When do the charges 3 and −4 bind the state (2,1,0)?

An electron in ℝ³ has H = −½Δ − 3/r_A + 4/r_B in atomic units, with A and B fixed R apart. In ξ = (r_A+r_B)/R and η = (r_B−r_A)/R, that state has axial angular momentum m = 0, 2 nodes in ξ and one node in η. We enclose the critical distance R* beyond which its energy E is negative.

Bounds are rounded outwards (lower ones down, upper ones up). Gaps and percentages come from the printed bounds, and the last table's shares are rounded down.

Far apart it is A's n = 4 parabolic state with n₁ = 2 and n₂ = 1, and E ≈ −9/32 + 4/R − 8/R², whose first two terms cancel at R = 128/9. By scaling, a level once bound stays so as R grows. At zero energy, 2r_Ar_B·H splits into X = −∂(ξ²−1)∂ + Rξ and Y = −∂(1−η²)∂ − 7Rη. The state is bound exactly when X's third eigenvalue α and Y's second β have α + β < 0.
Put κ² = 2R and x = κ(ξ−1). Expand in Laguerre functions, f = e^(−x/2) Σ cₖLₖ(x). X is the diagonal κ(2k+1) + κ²/2 + ¼, plus D†D with D = x d/dx + ½. D†D is a sum of squares, Σ ¼[k·cₖ₋₁ − (k+1)cₖ₊₁]². On series Σ (2l+1)uₗPₗ(η) of Legendre polynomials, Y has the form Σ [(2l+1)(l²+l−7R)uₗ² + 7R(l+1)(uₗ−uₗ₊₁)²]. Dropping squares lowers every eigenvalue, setting coefficients to zero raises it, and the negative pivots of Gaussian elimination count a form's negative eigenvalues. Forms are shown rounded, but their pivots come from the exact ones.

Take κ = 4.3, so R = 9.245, and drop the squares that reach k ≥ 6 or l ≥ 9. X − 33 leaves a tail ≥ 32.3 and
−19.21c₀² − 10.61c₁² − 2.005c₂² + 6.595c₃² + 15.20c₄² + 23.80c₅² + 0.25c₁² + 0.25(c₀ − 2c₂)² + 0.25(2c₁ − 3c₃)² + 0.25(3c₂ − 4c₄)² + 0.25(4c₃ − 5c₅)²,
with the pivots −19.0 (c₀), −9.36 (c₁), 1.26 (c₂), 13.1 (c₃), 12.0 (c₄), 28.1 (c₅), so α ≥ 33. Y + 33 leaves a tail ≥ 58.2 and this matrix:
l | diagonal | to l+1 | pivot
0 | 33 | −64.72 | 33.0
1 | 105 | −129.4 | −21.9
2 | 195 | −194.1 | 960
3 | 315 | −258.9 | 276
4 | 477 | −323.6 | 234
5 | 693 | −388.3 | 246
6 | 975 | −453.0 | 361
7 | 1335 | −517.7 | 766
8 | 1203 | – | 853
With one negative pivot, β ≥ −33, so R* ≥ 9.245.

Take κ = 4.5, so R = 10.125, and zero the coefficients with k ≥ 6 or l ≥ 9. X − 36 leaves the form
−21.13c₀² − 12.13c₁² − 3.125c₂² + 5.875c₃² + 14.88c₄² + 23.88c₅² + 0.25c₁² + 0.25(c₀ − 2c₂)² + 0.25(2c₁ − 3c₃)² + 0.25(3c₂ − 4c₄)² + 0.25(4c₃ − 5c₅)² + 0.25(5c₄)² + 0.25(6c₅)²,
with the pivots −20.9 (c₀), −10.9 (c₁), 0.137 (c₂), 12.3 (c₃), −40.6 (c₄), 37.1 (c₅), so α < 36. Y + 36 leaves this matrix:
l | diagonal | to l+1 | pivot
0 | 36 | −70.88 | 36.0
1 | 114 | −141.8 | −25.5
2 | 210 | −212.6 | 997
3 | 336 | −283.5 | 291
4 | 504 | −354.4 | 227
5 | 726 | −425.3 | 174
6 | 1014 | −496.1 | −25.7
7 | 1380 | −567 | 10947
8 | 1836 | – | 1807
With 2 negative pivots, β < −36, so R* < 10.125.

With R tuned, longer cuts close in on R*:
Laguerre terms | Legendre terms | R* ≥ | R* < | gap/R* | time
4 | 3 | 4.79 | none | – | 5 ms
4 | 5 | 7.5 | 14.2 | 68% | 6 ms
4 | 7 | 8.7 | 10.2 | 15% | 6 ms
6 | 9 | 9.771 | 9.828 | 0.58% | 8 ms
9 | 11 | 9.81896 | 9.81914 | 0.0018% | 10 ms
13 | 13 | 9.81910358 | 9.81910400 | 4.3×10⁻⁶% | 10 ms
The estimate 128/9 was 45% too large.

Past 9.82, separation at E < 0 encloses the energy:
R | E | share of −9/32, at least | large-R series
11 | [−0.0157, −0.0156] | 5.5% | 0.0163
13 | [−0.0412, −0.0411] | 14% | −0.0209
16 | [−0.0738, −0.0737] | 26% | −0.0625
20 | [−0.108, −0.107] | 38% | −0.101
29 | [−0.155, −0.154] | 54% | −0.153
49 | [−0.204, −0.203] | 72% | −0.203